A ground-state mean from energy bounds: a Kitaev–Γ model on an open chain of three sites

Each site has a spin ½ with Pauli matrices X, Y, Z, and a string is a product of these. Enclose ⟨O⟩ in any ground state, for
  (a) H = −X₁X₂ − Z₂Z₃ + 2Y₁Z₂ + 2Z₁Y₂ + 2X₂Y₃ + 2Y₂X₃
    O = Z₂Z₃
  (b) H = −2X₁X₂ − 2Z₂Z₃ + Y₁Z₂ + Z₁Y₂ + X₂Y₃ + Y₂X₃
    O = X₁X₂
  (c) H = −4X₁X₂ − Z₂Z₃ + 2Y₁Z₂ + 2Z₁Y₂ − X₂Y₃ − Y₂X₃
    O = X₂Y₃

Bounds are rounded outwards (lower ones down, upper ones up). Percentages come from the rounded numbers as printed.

(a) For an upper bound, take the state (unnormalized, with Z = 1 on ↑):
  7|↑↑↑⟩ + 2|↑↑↓⟩ − 3i|↑↓↑⟩ − 6i|↑↓↓⟩ − 4i|↓↑↑⟩ − i|↓↑↓⟩ + 3|↓↓↑⟩ on sites 1, 2 and 3, with ⟨X₁X₂⟩ = ⟨Z₂Z₃⟩ = 39/62, ⟨Y₁Z₂⟩ = ⟨X₂Y₃⟩ = −39/62, ⟨Z₁Y₂⟩ = ⟨Y₂X₃⟩ = −45/62
This gives ⟨H⟩ = −39/62 − 39/62 + 2·(−39/62) + 2·(−45/62) + 2·(−39/62) + 2·(−45/62) = −207/31 ≤ −6.6774.

If K = H + λO has ⟨K⟩ ≥ L in every state, then in a ground state λ⟨O⟩ is at least L minus the trial energy.

For λ = 1, K = −X₁X₂ + 2Y₁Z₂ + 2Z₁Y₂ + 2X₂Y₃ + 2Y₂X₃. On any set of mutually anticommuting strings P, Σ⟨P⟩² ≤ 1, because the operator Σ⟨P⟩P has the mean Σ⟨P⟩² and squares to that same number. These inequalities can be added with weights. The weighted sets
  2 × {X₁X₂, Y₂X₃}
  3 × {Y₁Z₂, Y₂X₃}
  1 × {Y₁Z₂, X₂Y₃}
  4 × {Z₁Y₂, X₂Y₃}
add up to 2⟨X₁X₂⟩² + 4⟨Y₁Z₂⟩² + 4⟨Z₁Y₂⟩² + 5⟨X₂Y₃⟩² + 5⟨Y₂X₃⟩² ≤ 10. By Cauchy–Schwarz, with each squared coupling divided by its coefficient in that sum,
  ⟨K⟩² ≤ 10·(1/2 + 4/4 + 4/4 + 4/5 + 4/5) = 41,
so ⟨O⟩ ≥ (−√41 + 6.6774) ≥ 0.274.

For λ = −4, K = −X₁X₂ − 5Z₂Z₃ + 2Y₁Z₂ + 2Z₁Y₂ + 2X₂Y₃ + 2Y₂X₃. The weighted sets
  1 × {X₁X₂, Y₂X₃}
  3 × {Y₁Z₂, Y₂X₃}
  3 × {X₁X₂, Z₂Z₃}
  7 × {Z₂Z₃, Z₁Y₂}
  4 × {Y₁Z₂, X₂Y₃}
add up to 4⟨X₁X₂⟩² + 10⟨Z₂Z₃⟩² + 7⟨Y₁Z₂⟩² + 7⟨Z₁Y₂⟩² + 4⟨X₂Y₃⟩² + 4⟨Y₂X₃⟩² ≤ 18. By Cauchy–Schwarz,
  ⟨K⟩² ≤ 18·(1/4 + 25/10 + 4/7 + 4/7 + 4/4 + 4/4) = 1485/14,
so ⟨O⟩ ≤ (√(1485/14) − 6.6774)/4 ≤ 0.906.

Hence 0.274 ≤ ⟨O⟩ ≤ 0.906, which is 32% of [−1, 1]. Numerically (uncertified) ⟨O⟩ ≈ 0.640.

(b) For an upper bound, take the state:
  5|↑↑↑⟩ + |↑↑↓⟩ − 2i|↑↓↑⟩ − 4i|↑↓↓⟩ − 3i|↓↑↑⟩ − i|↓↑↓⟩ + 2|↓↓↑⟩ on sites 1, 2 and 3, with ⟨X₁X₂⟩ = ⟨Z₂Z₃⟩ = 2/3, ⟨Y₁Z₂⟩ = ⟨Z₁Y₂⟩ = ⟨X₂Y₃⟩ = ⟨Y₂X₃⟩ = −2/3
This gives ⟨H⟩ = −2·(2/3) − 2·(2/3) − 2/3 − 2/3 − 2/3 − 2/3 = −16/3 ≤ −5.3333.

For λ = 2, K = −2Z₂Z₃ + Y₁Z₂ + Z₁Y₂ + X₂Y₃ + Y₂X₃. The weighted sets
  1 × {Y₁Z₂, Y₂X₃}
  2 × {Z₂Z₃, Z₁Y₂}
  1 × {Y₁Z₂, X₂Y₃}
add up to 2⟨Z₂Z₃⟩² + 2⟨Y₁Z₂⟩² + 2⟨Z₁Y₂⟩² + ⟨X₂Y₃⟩² + ⟨Y₂X₃⟩² ≤ 4. By Cauchy–Schwarz,
  ⟨K⟩² ≤ 4·(4/2 + 1/2 + 1/2 + 1 + 1) = 20,
so ⟨O⟩ ≥ (−√20 + 16/3)/2 ≥ 0.430.

For λ = −4, K = −6X₁X₂ − 2Z₂Z₃ + Y₁Z₂ + Z₁Y₂ + X₂Y₃ + Y₂X₃. The weighted sets
  2 × {X₁X₂, Y₂X₃}
  4 × {X₁X₂, Z₂Z₃}
  1 × {Y₁Z₂, X₂Y₃}
  1 × {Z₁Y₂, X₂Y₃}
add up to 6⟨X₁X₂⟩² + 4⟨Z₂Z₃⟩² + ⟨Y₁Z₂⟩² + ⟨Z₁Y₂⟩² + 2⟨X₂Y₃⟩² + 2⟨Y₂X₃⟩² ≤ 8. By Cauchy–Schwarz,
  ⟨K⟩² ≤ 8·(36/6 + 4/4 + 1 + 1 + 1/2 + 1/2) = 80,
so ⟨O⟩ ≤ (√80 − 16/3)/4 ≤ 0.903.

Hence 0.430 ≤ ⟨O⟩ ≤ 0.903, which is 24% of [−1, 1]. Numerically ⟨O⟩ ≈ 0.688.

(c) For an upper bound, take the state:
  5i|↑↑↑⟩ + i|↑↑↓⟩ + 4|↑↓↑⟩ + 5|↓↑↑⟩ + |↓↑↓⟩ + 4i|↓↓↑⟩ + 2i|↓↓↓⟩ on sites 1, 2 and 3, with ⟨X₁X₂⟩ = 21/22, ⟨Y₁Z₂⟩ = ⟨Z₁Y₂⟩ = −21/22, ⟨X₂Y₃⟩ = ⟨Y₂X₃⟩ = ⟨Z₂Z₃⟩ = 5/22
This gives ⟨H⟩ = −4·(21/22) − 5/22 + 2·(−21/22) + 2·(−21/22) − 5/22 − 5/22 = −183/22 ≤ −8.3181.

For λ = 1, K = −4X₁X₂ − Z₂Z₃ + 2Y₁Z₂ + 2Z₁Y₂ − Y₂X₃. The weighted sets
  1 × {X₁X₂, Y₂X₃}
  1 × {Y₁Z₂, Y₂X₃}
  1 × {X₁X₂, Z₂Z₃}
  1 × {Z₂Z₃, Z₁Y₂}
add up to 2⟨X₁X₂⟩² + 2⟨Z₂Z₃⟩² + ⟨Y₁Z₂⟩² + ⟨Z₁Y₂⟩² + 2⟨Y₂X₃⟩² ≤ 4. By Cauchy–Schwarz,
  ⟨K⟩² ≤ 4·(16/2 + 1/2 + 4 + 4 + 1/2) = 68,
so ⟨O⟩ ≥ (−√68 + 8.3181) ≥ 0.071.

For λ = −3/2, K = −4X₁X₂ − Z₂Z₃ + 2Y₁Z₂ + 2Z₁Y₂ − (5/2)X₂Y₃ − Y₂X₃. The weighted sets
  1 × {X₁X₂, Y₂X₃}
  1 × {X₁X₂, Z₂Z₃}
  1 × {Y₁Z₂, X₂Y₃}
  1 × {Z₁Y₂, X₂Y₃}
add up to 2⟨X₁X₂⟩² + ⟨Z₂Z₃⟩² + ⟨Y₁Z₂⟩² + ⟨Z₁Y₂⟩² + 2⟨X₂Y₃⟩² + ⟨Y₂X₃⟩² ≤ 4. By Cauchy–Schwarz,
  ⟨K⟩² ≤ 4·(16/2 + 1 + 4 + 4 + (25/4)/2 + 1) = 169/2,
so ⟨O⟩ ≤ (√(169/2) − 8.3181)/(3/2) ≤ 0.583.

Hence 0.071 ≤ ⟨O⟩ ≤ 0.583, which is 26% of [−1, 1]. Numerically ⟨O⟩ ≈ 0.296.